The total spin of the ground state of a Heisenberg magnet on a triangular prism

Site i has spin sᵢ and spin vector Sᵢ (ħ = 1). How large can the total spin of a ground state be, and how much does a larger spin cost?
  (a) H = S₁·S₂ + S₁·S₃ + 3S₁·S₄ + S₂·S₃ + 3S₂·S₅ + 3S₃·S₆ + S₄·S₅ + S₄·S₆ + S₅·S₆, with all spins 1/2
  (b) H = 2S₁·S₂ + 2S₁·S₃ + 3S₁·S₄ + 2S₂·S₃ + 3S₂·S₅ + 3S₃·S₆ + 2S₄·S₅ + 2S₄·S₆ + 2S₅·S₆, with all spins 3/2
  (c) H = S₁·S₂ + S₁·S₃ + 2S₁·S₄ + S₂·S₃ + 2S₂·S₅ + 2S₃·S₆ + S₄·S₅ + S₄·S₆ + S₅·S₆, with all spins 1/2

(a) First take 5a − b − c, where a = (1,4)(2,5)(3,6), b = (1,5)(2,6)(3,4), c = (1,6)(2,4)(3,5) are products of singlets (↑↓ − ↓↑)/√2. Between two of them, Sᵢ·Sⱼ is −3/4 or 3/4 times the overlap if their bonds link i to j in an odd or even number of steps, and otherwise 0. So
  ⟨a|H|a⟩ = (3/4)(−3 − 3 − 3) = −27/4
  ⟨a|b⟩ = 1/4, ⟨a|H|b⟩ = (3/16)(1 + 1 − 3 + 1 − 3 − 3 + 1 + 1 + 1) = −9/16
  ⟨a|c⟩ = 1/4, ⟨a|H|c⟩ = (3/16)(1 + 1 − 3 + 1 − 3 − 3 + 1 + 1 + 1) = −9/16
  ⟨b|H|b⟩ = (3/4)(0) = 0
  ⟨b|c⟩ = 1/4, ⟨b|H|c⟩ = (3/16)(1 + 1 − 3 + 1 − 3 − 3 + 1 + 1 + 1) = −9/16
  ⟨c|H|c⟩ = (3/4)(0) = 0
and ⟨H⟩ = [25·(−27/4) − 10·(−9/16) − 10·(−9/16) + 2·(−9/16)]/[25 − 10·(1/4) − 10·(1/4) + 1 + 2·(1/4) + 1] = −7.05.

Two groups of sites whose spins add up to p and q have, at total spin S, a scalar product of at least [S(S+1) − p(p+1) − q(q+1)]/2. When a block's field μ equals one of its allowed values of S, S(S+1)/2 − μS is least there. A multiplet of spin 1 or more has a member with Σᵢ Sᵢᶻ ≥ 1. On it, write H as the sum of the left sides in
  S₁·S₄ − (S₁ + S₄)ᶻ ≥ (2 − 2·(3/4))/2 − 1 = −3/4
  S₂·S₅ − (S₂ + S₅)ᶻ ≥ −3/4
  S₃·S₆ − (S₃ + S₆)ᶻ ≥ −3/4
  (S₁ + S₅)·(S₂ + S₄) − (S₁ + S₂ + S₄ + S₅)ᶻ ≥ (2 − 2·2)/2 − 1 = −2
  (S₁ + S₆)·(S₃ + S₄) − (S₁ + S₃ + S₄ + S₆)ᶻ ≥ −2
  (S₂ + S₆)·(S₃ + S₅) − (S₂ + S₃ + S₅ + S₆)ᶻ ≥ −2
  3Σᵢ Sᵢᶻ ≥ 3
The shared terms add up: 1 + 1 + 1 = 3 for S₁·S₄, S₂·S₅, S₃·S₆; −1 − 1 − 1 + 3 = 0 for S₁ᶻ, S₄ᶻ, S₂ᶻ, S₅ᶻ, S₃ᶻ, S₆ᶻ. So its energy is at least −21/4 = −5.25.

Every ground state therefore has spin 0, and reaching spin 1 costs at least −21/4 + 141/20 = 9/5 = 1.8. Numerically (uncertified) the two energies are −7.104 and −4.339, so that is 65% of the true cost.

(b) First take the state with
  S₂ + S₆ (spin 3) and S₃ + S₅ (spin 3) coupled to spin 0, with scalar product −12
  the singlet S₁·S₄ = −15/4
In a group of sites at its largest spin p, Sᵢ acts as sᵢ/p times the group's spin, and an inner bond gives sᵢsⱼ. A bond between separate factors of the state gives ⟨Sᵢᶻ⟩⟨Sⱼᶻ⟩. This gives ⟨H⟩ = 3·(−15/4) + 2·(−3) + 3·(−3) + 3·(−3) + 2·(−3) = −165/4 = −41.25.

Over all pairs of a group with total spin S, Σ Sᵢ·Sⱼ = [S(S+1) − Σ sᵢ(sᵢ+1)]/2. A multiplet of spin 3 or more has a member with Σᵢ Sᵢᶻ ≥ 3. On it, write H as the sum of the left sides in
  3[S₁·S₄ − (S₁ + S₄)ᶻ] ≥ 3[(2 − 2·(15/4))/2 − 1] = −45/4
  3[S₂·S₅ − (S₂ + S₅)ᶻ] ≥ −45/4
  3[S₃·S₆ − (S₃ + S₆)ᶻ] ≥ −45/4
  2[S₁·S₂ + S₁·S₃ + S₂·S₃ − (3/2)(S₁ + S₂ + S₃)ᶻ] ≥ 2[(15/4 − 3·(15/4))/2 − 9/4] = −12
  2[S₄·S₅ + S₄·S₆ + S₅·S₆ − (3/2)(S₄ + S₅ + S₆)ᶻ] ≥ −12
  6Σᵢ Sᵢᶻ ≥ 18
Here −3 − 2·(3/2) + 6 = 0 for S₁ᶻ, S₄ᶻ, S₂ᶻ, S₅ᶻ, S₃ᶻ, S₆ᶻ. So its energy is at least −159/4 = −39.75.

Every ground state therefore has spin at most 2, and reaching spin 3 costs at least −159/4 + 165/4 = 3/2 = 1.5. Numerically the two energies are −45.862 and −32.334, so that is 11% of the true cost.

(c) First take 5a − b − c, where a = (1,4)(2,5)(3,6), b = (1,5)(2,6)(3,4), c = (1,6)(2,4)(3,5). Between two of them, Sᵢ·Sⱼ is −3/4 or 3/4 times the overlap if their bonds link i to j in an odd or even number of steps, and otherwise 0. So
  ⟨a|H|a⟩ = (3/4)(−2 − 2 − 2) = −9/2
  ⟨a|b⟩ = 1/4, ⟨a|H|b⟩ = (3/16)(1 + 1 − 2 + 1 − 2 − 2 + 1 + 1 + 1) = 0
  ⟨a|c⟩ = 1/4, ⟨a|H|c⟩ = (3/16)(1 + 1 − 2 + 1 − 2 − 2 + 1 + 1 + 1) = 0
  ⟨b|H|b⟩ = (3/4)(0) = 0
  ⟨b|c⟩ = 1/4, ⟨b|H|c⟩ = (3/16)(1 + 1 − 2 + 1 − 2 − 2 + 1 + 1 + 1) = 0
  ⟨c|H|c⟩ = (3/4)(0) = 0
and ⟨H⟩ = [25·(−9/2)]/[25 − 10·(1/4) − 10·(1/4) + 1 + 2·(1/4) + 1] = −5.

A multiplet of spin 1 or more has a member with Σᵢ Sᵢᶻ ≥ 1. On it, write H as the sum of the left sides in
  (S₁ + S₅)·(S₂ + S₄) − (S₁ + S₂ + S₄ + S₅)ᶻ ≥ −2
  (S₁ + S₆)·(S₃ + S₄) − (S₁ + S₃ + S₄ + S₆)ᶻ ≥ −2
  (S₂ + S₆)·(S₃ + S₅) − (S₂ + S₃ + S₅ + S₆)ᶻ ≥ −2
  2Σᵢ Sᵢᶻ ≥ 2
Here 1 + 1 = 2 for S₁·S₄, S₂·S₅, S₃·S₆; −1 − 1 + 2 = 0 for S₁ᶻ, S₅ᶻ, S₂ᶻ, S₄ᶻ, S₆ᶻ, S₃ᶻ. So its energy is at least −4.

Every ground state therefore has spin 0, and reaching spin 1 costs at least −4 + 5 = 1. Numerically the two energies are −5.000 and −3.137, so that is 54% of the true cost.